Testing a bound from the variance for a quartic-plus-sextic potential in two dimensions

(a) A particle in two dimensions has H = −∇² + V with V = 2r⁶ − r⁴/4 (ħ²/2m = 1). E₀ is its lowest energy. The ground state has no node, so work among radial states. Here ∇²ψ = ψ″ + ψ′/r, with weight r. The state ψ = (1 − 2r²)φ with φ = e^(−3r²/2) has mean energy η and variance σ². Let C = η − σ²/12, which is Temple's formula with the gap above φ in the harmonic problem whose lowest state is φ. Prove or refute the claim E₀ ≥ C.
(b) As in (a), with V = 2r⁶ − r⁴/2.

Bounds are rounded outwards (lower ones down, upper ones up), energy variances are rounded up, and in the proof C is rounded towards E₀. Percentages come from the rounded numbers as printed.

(a) For ψ = (1 − 2r²)φ with φ = e^(−3r²/2), (H − 14)ψ = (−4r⁸ + 5r⁶/2 + 71r⁴/4 − 17r²)φ. Averaging over the normalized φ², ⟨rⁿ⁺²⟩/⟨rⁿ⟩ = (n + 2)/6, so ⟨r²⟩ = 1/3, ⟨r⁴⟩ = 2/9, ⟨r⁶⟩ = 2/9, ⟨r⁸⟩ = 8/27, ⟨r¹⁰⟩ = 40/81, ⟨r¹²⟩ = 80/81, ⟨r¹⁴⟩ = 560/243 and ⟨r¹⁶⟩ = 4480/729. Then
  ‖ψ‖² = ⟨4r⁴ − 4r² + 1⟩ = 8/9 − 4/3 + 1 = 5/9
  (ψ, (H − 14)ψ) = ⟨8r¹⁰ − 9r⁸ − 33r⁶ + 207r⁴/4 − 17r²⟩ = 320/81 − 8/3 − 22/3 + 23/2 − 17/3 = −35/162
  ‖(H − 14)ψ‖² = ⟨16r¹⁶ − 20r¹⁴ − 543r¹²/4 + 899r¹⁰/4 + 3681r⁸/16 − 1207r⁶/2 + 289r⁴⟩ = 71680/729 − 11200/243 − 3620/27 + 8990/81 + 409/6 − 1207/9 + 578/9 = 39989/1458
so η = 14 + (−35/162)/(5/9) = 245/18 and σ² = (39989/1458)/(5/9) − (7/18)² < 49.3. Exactly, σ² = 79733/1620, so C = 245/18 − (79733/1620)/12 > 9.50. Temple's inequality would need a proof that the rest of the spectrum in this sector lies above 245/18 + 12 = 461/18.

The state ψ = e^(−ar²/2) has ⟨rⁿ⁺²⟩/⟨rⁿ⟩ = (n + 2)/(2a), and kinetic energy a. So ⟨H⟩ = a + 12/a³ − 1/(2a²), which has a minimum near a = 2.41, and a = 5/2 gives E₀ ≤ 5/2 + 96/125 − 2/25 = 797/250 < 3.19. That is less than C, so the claim is false.

A valid lower bound. For real W(r), integrating ‖ψ′ + Wψ‖² by parts gives H = A†A + U, with A = d/dr + W and U = V + div W − W², where div W = W′ + W/r (it is enough to treat ψ that vanish near r = 0). As A†A ≥ 0, E₀ ≥ inf U, and a number lies under U if the difference can be written with no negative term. With W = br³ + ar, U = (2 − b²)r⁶ − (2ab + 1/4)r⁴ + (4b − a²)r² + 2a, and inf U is largest near a = 1.42 and b = 0.798. For W = 5r³/6 + 17r/12,
  div W = 10r²/3 + 17/6 and W² = 25r⁶/36 + 85r⁴/36 + 289r²/144
  U = 47r⁶/36 − 47r⁴/18 + 191r²/144 + 17/6
  U − 17/6 = 47r⁶/36 − 47r⁴/18 + 191r²/144 = (47/36)r²(r² − 1)² + r²/48 ≥ 0
so E₀ ≥ 17/6 > 2.83.

So 2.83 ≤ E₀ ≤ 3.19, a gap of 12% of the zero-point energy (3.01). Numerically (uncertified) E₀ ≈ 3.012. On the same scale the lower bound misses it by 6.0%, and the upper by 5.9%. C ≈ 9.510 lies above the numerical E₀ by 216% of that scale. The next level in this sector is near 13.9, against η ≈ 13.6.

(b) For ψ = (1 − 2r²)φ with φ = e^(−3r²/2), (H − 13)ψ = (−4r⁸ + 3r⁶ + 35r⁴/2 − 19r² + 1)φ. Averaging over the normalized φ², ⟨rⁿ⁺²⟩/⟨rⁿ⟩ = (n + 2)/6, so ⟨r²⟩ = 1/3, ⟨r⁴⟩ = 2/9, ⟨r⁶⟩ = 2/9, ⟨r⁸⟩ = 8/27, ⟨r¹⁰⟩ = 40/81, ⟨r¹²⟩ = 80/81, ⟨r¹⁴⟩ = 560/243 and ⟨r¹⁶⟩ = 4480/729. Then
  ‖ψ‖² = ⟨4r⁴ − 4r² + 1⟩ = 8/9 − 4/3 + 1 = 5/9
  (ψ, (H − 13)ψ) = ⟨8r¹⁰ − 10r⁸ − 32r⁶ + 111r⁴/2 − 21r² + 1⟩ = 320/81 − 80/27 − 64/9 + 37/3 − 7 + 1 = 17/81
  ‖(H − 13)ψ‖² = ⟨16r¹⁶ − 24r¹⁴ − 131r¹² + 257r¹⁰ + 737r⁸/4 − 659r⁶ + 396r⁴ − 38r² + 1⟩ = 71680/729 − 4480/81 − 10480/81 + 10280/81 + 1474/27 − 1318/9 + 88 − 38/3 + 1 = 18247/729
so η = 13 + (17/81)/(5/9) = 602/45 and σ² = (18247/729)/(5/9) − (17/45)² < 45. Exactly, σ² = 90946/2025, so C = 602/45 − (90946/2025)/12 > 9.63. Temple's inequality would need a proof that the rest of the spectrum in this sector lies above 602/45 + 12 = 1142/45.

The state ψ = e^(−ar²/2) has ⟨rⁿ⁺²⟩/⟨rⁿ⟩ = (n + 2)/(2a), and kinetic energy a. So ⟨H⟩ = a + 12/a³ − 1/a², which has a minimum near a = 2.36, and a = 2 gives E₀ ≤ 2 + 3/2 − 1/4 = 13/4 = 3.25. That is less than C, so the claim is false.

A valid lower bound. With W = br³ + ar, U = (2 − b²)r⁶ − (2ab + 1/2)r⁴ + (4b − a²)r² + 2a, and inf U is largest near a = 1.37 and b = 0.781. For W = 3r³/4 + 11r/8,
  div W = 3r² + 11/4 and W² = 9r⁶/16 + 33r⁴/16 + 121r²/64
  U = 23r⁶/16 − 41r⁴/16 + 71r²/64 + 11/4
  U − 27/10 = 23r⁶/16 − 41r⁴/16 + 71r²/64 + 1/20 = (23/16)r²(r² − 9/10)² + (1/40)(r² − 11/10)² + 79/4000 ≥ 0
so E₀ ≥ 27/10 = 2.7.

So 2.70 ≤ E₀ ≤ 3.25, a gap of 19% of the zero-point energy (2.92). Numerically (uncertified) E₀ ≈ 2.916. On the same scale the lower bound misses it by 7.4%, and the upper by 11%. C ≈ 9.635 lies above the numerical E₀ by 230% of that scale. The next level in this sector is near 13.6, against η ≈ 13.4.